Casimir bounds for Mn₈ as a square antiprism

All 8 sites are Mn³⁺ (s = 2). H = Σ J Sᵢ·Sⱼ over 16 bonds (model values, cm⁻¹):
J = 12 on 1–5, 1–6, 2–6, 2–7, 3–7, 3–8, 4–5, 4–8
J = 6 on 1–2, 1–4, 2–3, 3–4, 5–6, 5–8, 6–7, 7–8
Bound E₀, the lowest of its 390,625 energies, by splitting H into solvable pieces.

Bounds are rounded outwards (lower ones down, upper ones up). Gaps, the slack and its shares come from the printed numbers.

If H is a sum of pieces, E₀ is at least the sum of their lowest eigenvalues. S(A) sums the spins on the sites A, so S(A)² = Σ s(s+1) + 2Σ Sᵢ·Sⱼ. Two such spins of sizes a and b, coupled to c (written a ⊗ b → c), have S(A)·S(B) = [c(c+1) − a(a+1) − b(b+1)]/2. Images are under the 16 symmetries generated by (2 4)(5 6)(7 8), (1 2)(3 4)(5 7) and (1 5 4 8 3 7 2 6).

Minimizing each bond, E₀ ≥ −8×6×2×(2 + 1) − 8×12×2×(2 + 1) = −864. That would need S₁·S(2,4,5,6) = −4×6 = −24, below its minimum −18.

A star is a site with some of its neighbours. A linear program shares the couplings among stars:
  3 S₁·S(2,5,6) ≥ −3×2×(6 + 1) = −42 [16 images]
Pairs in several pieces get their full J: 2×3 = 6 on 1–2; 4×3 = 12 on 1–5 (and pairs equivalent by symmetry). So E₀ ≥ −16×42 = −672. No weights do better: ⟨Sᵢ·Sⱼ⟩ = −4 on 1–2, 1–4, 2–3, 3–4, 5–6, 5–8, 6–7, 7–8; −5 on 1–5, 1–6, 2–6, 2–7, 3–7, 3–8, 4–5, 4–8 obeys all such inequalities at this energy. But it makes S(1,2,6)² = 18 + 2×(−4 − 2×5) = −10, below its minimum 0.

Adding triangles:
  3 S(1,2,6)² ≥ 0 [8 images]
Pairs in several pieces get their full J: 2×6 = 12 on 1–5 (and pairs equivalent by symmetry). Subtract the squares' s(s+1) terms, 72×6 = 432. So E₀ ≥ −432. Bicliques such as S(1,3)·S(2,4) gain nothing.

S(A)², S(B)² and S(A)·S(B) commute, so mixed pieces are solvable too, bonded or not:
  0.35 S₁·S(2,4,5,6) + 0.1 S(2,4,5,6)² is least at 2 ⊗ 3 → 1: 0.35×(−8) + 0.1×12 = −1.6 [8 images]
  −0.2 S₁·S(3,7,8) + 0.1 S(3,7,8)² is least at 2 ⊗ 2 → 4: −0.2×4 + 0.1×6 = −0.2 [8 images]
  2.35 S(1,5)·S(4,6) + 2.9 S(1,5)² + 0.3 S(4,6)² is least at 2 ⊗ 4 → 2: 2.35×(−10) + 2.9×6 + 0.3×20 = −0.1 [8 images]
  −0.3 S₁·S(7,8) + 0.1 S(7,8)² is least at 2 ⊗ 3 → 5: −0.3×6 + 0.1×12 = −0.6 [8 images]
Pairs in several pieces get their full J: 2×2.35 + 2×0.35 + 3×0.2 = 6 on 1–2; 2×0.2 − 2×0.2 = 0 on 1–3; 5.8 + 2×2.35 + 2×0.35 + 4×0.2 = 12 on 1–5; 0.6 + 2×0.2 − 2×0.2 − 2×0.3 = 0 on 1–7 (and pairs equivalent by symmetry). Subtract the squares' s(s+1) terms, 58.4×6 = 350.4. So E₀ ≥ −8×1.6 − 8×0.2 − 8×0.1 − 8×0.6 − 350.4 = −370.4.

Any state's mean energy bounds E₀ from above. A collinear state with 2, 3, 5 down frustrates 1–4, 1–6, 2–3, 4–8, 6–7, 7–8 and gives −6×48 − 4×24 + 4×24 + 2×48 = −192. In a coupled state Sᵢ acts as gᵢS(A) (projection theorem), with g = 1 at first. Joining A to B adds the energy K times the product S(A)·S(B), where K = Σ J gᵢgⱼ over the bonds between them:
  Align S(1,4) to 4: g = 1/2, inner bonds 6×4 = 24.
  Align S(2,8) to 4: g = 1/2.
  Align S(3,6) to 4: g = 1/2.
  S(1,4) with S₅, 4 ⊗ 2 → 2: product (6 − 20 − 6)/2 = −10, K = 2×12×(1/2) = 12, energy −120; g scales by (20 − 10)/6 = 5/3 and −2/3.
  S(1,4,5) with S₇, 2 ⊗ 2 → 4: product (20 − 6 − 6)/2 = 4, K = 0, energy 0; g scales by 1/2 and 1/2.
  S(1,4,5,7) with S(3,6), 4 ⊗ 4 → 4: product (20 − 20 − 20)/2 = −10, K = 12×(5/12)×(1/2) + 6×(5/12)×(1/2) + 6×(−1/3)×(1/2) + 12×(1/2)×(1/2) + 6×(1/2)×(1/2) = 7.25, energy −72.5; g scales by 1/2 and 1/2.
  S(1,3…7) with S(2,8), 4 ⊗ 4 → 0: product (0 − 20 − 20)/2 = −20, K = 6×(5/24)×(1/2) + 2×6×(1/4)×(1/2) + 3×12×(1/4)×(1/2) + 12×(5/24)×(1/2) + 6×(−1/6)×(1/2) = 7.375, energy −147.5.
So E₀ ≤ 24 − 120 − 72.5 − 147.5 = −316, with S = 0.

method | certified E₀ | relative gap to −352.01
16 bonds | ≥ −864.00 | 145%
+ 88 stars | ≥ −672.00 | 91%
+ 8 triangles | ≥ −432.00 | 23%
+ 10 bicliques | ≥ −432.00 | 23%
32 pieces as above | ≥ −370.40 | 5.2%
best mixed pieces found (<0.1 s) | ≥ −370.07 | 5.1%
SDP, ⟨O†O⟩ ≥ 0 for O linear in the spins (4 moments, <0.1 s) | ≥ −407.30 | 16%
SDP, O quadratic (42 moments, <0.1 s) | ≥ −358.36 | 1.8%
collinear | ≤ −192.00 | 45%
coupled | ≤ −316.00 | 10%
matrix-product state (80 multiplets kept, S = 0, 0.7 s) | ≤ −352.01 | 0

Uncertified ⟨Sᵢ·Sⱼ⟩, averaged over images, in the matrix-product state (coupled state in brackets): −0.05 (−0.54) on 1–2, −3.64 (−3.02) on 1–5. The last split's slack, −352.01 + 370.4 = 18.39, divides among its pieces by how far their means in that state (from unrounded correlations) exceed their minima:
piece | mean | minimum | share with images
2.35 S(1,5)·S(4,6) + 2.9 S(1,5)² + 0.3 S(4,6)² | 1.26 | −0.1 | 59%
−0.3 S₁·S(7,8) + 0.1 S(7,8)² | −0.15 | −0.6 | 20%
−0.2 S₁·S(3,7,8) + 0.1 S(3,7,8)² | 0.06 | −0.2 | 11%
0.35 S₁·S(2,4,5,6) + 0.1 S(2,4,5,6)² | −1.37 | −1.6 | 10%